Two-sided bounds on the three lowest Pᵉ levels of charges −2, −3, +4 with masses 4, 1, ∞

Particles 1, 2 and 3 have charges −2, −3, +4 and masses 4, 1, ∞, and move in continuous space. With ħ = 1,
H = p₁²/8 + p₂²/2 − 8/r₁ − 12/r₂ + 6/r₁₂,
where r₁ and r₂ are measured from particle 3.
The Pᵉ sector has L = 1 and even parity. It has no s orbitals, so its continuum starts at E∞ = −32, the 2p energy of the pair (1, 3). Enclose its lowest levels E₁ ≤ E₂ ≤ E₃, relative to the binding energies Bₖ = E∞ − Eₖ.

Bounds and the final ranges are rounded outwards (lower ends down, upper ends up). Gaps, shortfalls and percentages in the text come from the printed numbers, unless stated otherwise.

Dropping the repulsion. Removing the positive term 6/r₁₂ lowers every level and leaves the hydrogenic energies −128/n₁² − 72/n₂², of which those with both particles above 2p lie in the continuum. So E₁ ≥ −50.000 (2p2p), E₂ ≥ −40.000 (2p3p), E₃ ≥ −36.500 (2p4p) and E₄ ≥ −34.880 (2p5p). Particle 1's orbital is named first, and the two are coupled to L = 1. The radial functions begin 2p ∝ r₁ exp(−16r₁), 2p ∝ r₂ exp(−6r₂), 3p ∝ r₂(1 − 2r₂) exp(−4r₂), 4p ∝ r₂(1 − 3r₂ + 1.8r₂²) exp(−3r₂) and 5p ∝ r₂(1 − 3.6r₂ + 3.456r₂² − 0.9216r₂³) exp(−2.4r₂).

Bazley's projection. Part of the repulsion can be put back: summed over the lowest j of these states, Cauchy–Schwarz gives 1/r₁₂ ≥ Σ |m⟩(D⁻¹)ₘₙ⟨n| with Dₘₙ = ⟨m|r₁₂|n⟩. For 2p2p, 2p3p, 2p4p and 2p5p,
D ≈ [0.449, −0.140, −0.0576, −0.0345; −0.140, 1.06, −0.309, −0.126; −0.0576, −0.309, 1.93, −0.529; −0.0345, −0.126, −0.529, 3.05],
6D⁻¹ ≈ [14.2, 2.18, 0.883, 0.404; 2.18, 6.36, 1.22, 0.499; 0.883, 1.22, 3.51, 0.670; 0.404, 0.499, 0.670, 2.11],
whose diagonal keeps 88%, 85%, 82% and 76% of their mean repulsions 16.2, 7.50, 4.29 and 2.78. Adding such a matrix, unrounded, to the j energies and diagonalizing gives the bounds below, for some of the j tried. States left out keep their energies, and are named in brackets where they set a bound.
j | up to | E₁ ≥ | E₂ ≥ | E₃ ≥ | E₄ ≥
1 | 2p2p | −40.000 (2p3p) | −36.648 | −36.500 (2p4p) | −34.880 (2p5p)
2 | 2p3p | −37.174 | −36.500 (2p4p) | −34.880 (2p5p) | −34.000 (2p6p)
3 | 2p4p | −37.173 | −34.880 (2p5p) | −34.180 | −34.000 (2p6p)
4 | 2p5p | −37.172 | −34.186 | −34.000 (2p6p) | −33.470 (2p7p)
5 | 2p6p | −37.171 | −34.186 | −33.470 (2p7p) | −33.202
6 | 2p7p | −37.170 | −34.186 | −33.202 | −33.125 (2p8p)
7 | 2p8p | −37.170 | −34.186 | −33.202 | −32.889 (2p9p)
8 | 2p9p | −37.169 | −34.186 | −33.202 | −32.759
13 | 2p14p | −37.169 | −34.186 | −33.202 | −32.759

Temple and Lehmann. Take the bound on E₄ as ρ = −32.759. No level lies between E₃ and ρ, so (H − E₃)(H + 32.759) ≥ 0. Any ψ with ⟨H⟩ < −32.759 and variance σ² then gives E₃ ≥ ⟨H⟩ − σ²/(−32.759 − ⟨H⟩). Temple's bound uses the third Rayleigh–Ritz function, and Lehmann's the function that maximizes the right-hand side, among
ψ = AP(Ω) exp(−16r₁ − 1.2r₂) + AP(Ω − 1) exp(−18r₁ − 18r₂),
where wⱼ = xⱼ + iyⱼ, A = w₁z₂ − z₁w₂, and each P(n) is any polynomial of degree n in r₁, r₂, r₁₂ (absent for n < 0). For φ = A exp(−16r₁ − 1.2r₂), with θᵢ the angle at particle i,
Hφ/φ ≈ −32.72 − 9.6/r₂ + 6/r₁₂,
[H, r₁₂]φ/φ ≈ −2.5/r₁₂ + 4 cos θ₁ + 1.2 cos θ₂,
so a factor 1 + 2.4r₁₂ cancels φ's pole at r₁₂ = 0. The table gives the Ritz upper bound, that function's variance, the two lower bounds, and the gap from Lehmann to Ritz.
Ω | terms | Ritz | σ² | Temple | Lehmann | gap/B₃ | seconds
1 | 5 | −12.6 | 100 | – | – | – | 0.01
2 | 14 | −33.05 | 0.643 | −35.3 | −33.33 | 0.24 | 0.02
3 | 30 | −33.141 | 0.992 | −35.8 | −33.214 | 0.062 | 0.05
4 | 55 | −33.168 | 0.619 | −34.7 | −33.205 | 0.031 | 0.1
5 | 91 | −33.173 | 0.238 | −33.75 | −33.197 | 0.020 | 0.3
6 | 140 | −33.175 | 0.0734 | −33.36 | −33.189 | 0.012 | 0.9
7 | 204 | −33.1752 | 0.0195 | −33.223 | −33.1811 | 0.0050 | 2
8 | 285 | −33.1752 | 0.00460 | −33.187 | −33.1769 | 0.0014 | 3
Up to Ω = 1 the Ritz value exceeds −32.759, so no lower bound is given. Interval arithmetic certifies −33.1769 ≤ E₃ ≤ −33.1752, and the upper bound gives the scale B₃ ≈ 1.175.

A certificate of 10 terms:
ψ = (1 − 4.4r₂ − 0.23r₁₂ + 4.1r₂² + 0.25r₂r₁₂ − 0.95r₂³ − 0.057r₂²r₁₂) A exp(−16r₁ − 1.2r₂) + (−1.4 + 1.5r₁₂ − 190r₂²) A exp(−18r₁ − 18r₂)
has ⟨H⟩ ≈ −32.9379 and σ² ≈ 0.0497. Subtracting 0.0497/0.1789 gives E₃ ≥ −33.216, which is 0.035 B₃ short of the upper bound. Refitting without each term in turn, with unrounded coefficients, multiplies the shortfall by 1.1, 1.3, 1.0, 1.8, 1.0, 2.8, 1.1, 1.0, 1.0, 1.1. With so few terms the bound is still weaker than Bazley's −33.202.

Lehmann's bound on E₃ at Ω = 5, with other proved values of ρ, each rounded down, and its shortfall from the upper bound −33.1752:
level that ρ bounds, and how | ρ | E₃ ≥ | shortfall/B₃
E₄, Bazley, j = 6 | −33.125 | −33.79 | 0.52
E₄, as above | −32.759 | −33.197 | 0.019
Taking E∞ for ρ, as if no level lay between, would return −32.55, which exceeds the upper bound and is false.

Level 2. The lower bound on E₃, rounded down, now serves as ρ = −33.177, with
ψ = AP(Ω) exp(−16r₁ − 3.4r₂) + AP(Ω − 1) exp(−18r₁ − 18r₂). Its first term has Hφ/φ ≈ −37.78 − 5.2/r₂ + 6/r₁₂.
Ω | terms | Ritz | σ² | Temple | Lehmann | gap/B₂ | seconds
1 | 5 | −32.6 | 27.7 | – | – | – | 0.02
2 | 14 | −33.87 | 7.59 | −45 | −35.6 | 0.82 | 0.03
3 | 30 | −34.08 | 1.81 | −36.1 | −34.19 | 0.052 | 0.07
4 | 55 | −34.116 | 0.374 | −34.52 | −34.129 | 0.0061 | 0.2
5 | 91 | −34.1212 | 0.0551 | −34.180 | −34.1225 | 6.1e-4 | 0.4
6 | 140 | −34.12180 | 0.00683 | −34.1291 | −34.12193 | 6.1e-5 | 1
7 | 204 | −34.121859 | 6.60e-4 | −34.12256 | −34.121871 | 5.7e-6 | 2
8 | 285 | −34.1218642 | 6.06e-5 | −34.121929 | −34.1218656 | 6.6e-7 | 3
Up to Ω = 1 the Ritz value exceeds −33.177, so no lower bound is given. At Ω = 2, by the unrounded values, Lehmann gives up about 0.044 in ⟨H⟩ to cut σ² from 7.59 to 1.14. So −34.1218656 ≤ E₂ ≤ −34.1218642, and the upper bound gives the scale B₂ ≈ 2.122.

A certificate of 9 terms:
ψ = (1 − 2.5r₂ + 1.6r₁₂ + 4r₂² − 0.87r₁r₂ − 2.7r₂r₁₂ + 0.86r₁r₁₂ − 2.3r₂³ + 0.45r₂r₁₂²) A exp(−16r₁ − 3.4r₂)
has ⟨H⟩ ≈ −34.051 and σ² ≈ 0.263. Subtracting 0.263/0.874 gives E₂ ≥ −34.36, which is 0.11 B₂ short of the upper bound. Refitted without each term in turn, the shortfall grows by factors of 7.9, 5.5, 4.0, 4.7, 1.2, 2.7, 1.2, 9.8, 1.5. With so few terms the bound is still weaker than Bazley's −34.186.

Where the slack in E₂ is. By quadrature, each range of the larger distance holds these shares of the Ritz function's probability and variance:
max(r₁, r₂) | probability at Ω = 5 | σ² at Ω = 2 | σ² at Ω = 5
below 0.06 | < 0.1% | 9.4% | 10.6%
0.06 to 0.4 | 4.0% | 78.6% | 79.6%
0.4 to 2 | 48.7% | 9.3% | 7.5%
2 to 5 | 47.3% | 2.7% | 2.2%
above 5 | < 0.1% | < 0.1% | 0.1%

Level 1. The lower bound on E₂, rounded down, now serves as ρ = −34.13, with
ψ = AP(Ω) exp(−16r₁ − 5.5r₂) + AP(Ω − 1) exp(−11r₁ − 6r₂) + AP(Ω − 1) exp(−27r₁ − 27r₂). Its first term has Hφ/φ ≈ −47.125 − 1/r₂ + 6/r₁₂.
Ω | terms | Ritz | σ² | Temple | Lehmann | gap/B₁ | seconds
0 | 1 | −34.813 | 45.7 | −102 | −102 | 14 | 0.01
1 | 6 | −36.593 | 12.2 | −41.6 | −38.1 | 0.31 | 0.01
2 | 18 | −36.886 | 3.46 | −38.2 | −37.00 | 0.023 | 0.03
3 | 40 | −36.9304 | 0.811 | −37.23 | −36.944 | 0.0028 | 0.06
4 | 75 | −36.93657 | 0.1192 | −36.980 | −36.9379 | 2.7e-4 | 0.2
5 | 126 | −36.93722 | 0.0158 | −36.9429 | −36.93735 | 2.6e-5 | 0.6
6 | 196 | −36.937283 | 0.00150 | −36.93782 | −36.937295 | 2.4e-6 | 1
7 | 288 | −36.93728884 | 1.43e-4 | −36.937340 | −36.93728978 | 1.9e-7 | 3
At Ω = 1, by the unrounded values, Lehmann gives up about 0.13 in ⟨H⟩ to cut σ² from 12.2 to 3.69. So −36.93728978 ≤ E₁ ≤ −36.93728884, and the upper bound gives the scale B₁ ≈ 4.937.

A certificate of 8 terms:
ψ = (r₁ − 0.61r₁₂ − 0.63r₂² + 0.13r₁₂² − 0.69r₂³ − 0.42r₁r₂r₁₂) A exp(−16r₁ − 5.5r₂) + (−0.27 + 0.4r₁) A exp(−11r₁ − 6r₂)
has ⟨H⟩ ≈ −36.895 and σ² ≈ 0.445. Subtracting 0.445/2.765 gives E₁ ≥ −37.06, which is 0.025 B₁ short of the upper bound. Refitted without each term in turn, the shortfall grows by factors of 5.1, 8.2, 2.0, 1.2, 1.6, 1.3, 16, 8.3.

What mattered for E₁. With the space at Ω = 5 restricted in one way at a time, the unrounded bounds lie this far from the unrounded Ritz value at Ω = 7, in units of B₁:
restriction | terms | Ritz above | Lehmann below
full space | 126 | 1.4e-5 | 1.1e-5
without exp(−11r₁ − 6r₂) | 91 | 1.5e-5 | 1.9e-5
without exp(−27r₁ − 27r₂) | 91 | 4.0e-5 | 8.0e-5
no r₁₂ in P | 51 | 0.017 | 0.13
even powers of r₁₂ in P | 78 | 3.1e-4 | 0.025
P linear in r₁₂ | 86 | 2.5e-5 | 6.7e-4
P quadratic in r₁₂ | 108 | 1.4e-5 | 2.0e-5
exact cusps for each exponential | 80 | 3.4e-5 | 6.2e-5

Bazley's slack. At j = 13, with an eigenvector of about 0.855 2p2p − 0.517 2p3p − 0.030 2p4p − 0.020 2p5p + …, the bound E₁ ≥ −37.169 falls short of the best upper bound by 0.047 B₁. By the unrounded bounds, adding the single state 3p3p recovers 0.069% of the shortfall, 3d3d 14%, 3p4p 0.021%, 3d4d 0.99%, 4p3p 0.011% and 4d3d 2.0%. These gains needn't add, and these states together recover 20%.

What follows. Far out, particle 2 feels −6/r, so B = 18/ν² defines an effective quantum number ν. The last 3 columns show how far each lower bound falls short of the best upper one, divided by that level's scale.
k | Bₖ | ν | no repulsion | Bazley | Lehmann
1 | 4.93728884 to 4.93728978 | 1.909 to 1.910 | 2.6 | 0.047 | 1.9e-7
2 | 2.1218642 to 2.1218656 | 2.912 to 2.913 | 2.8 | 0.030 | 6.6e-7
3 | 1.1752 to 1.1769 | 3.910 to 3.914 | 2.8 | 0.023 | 0.0014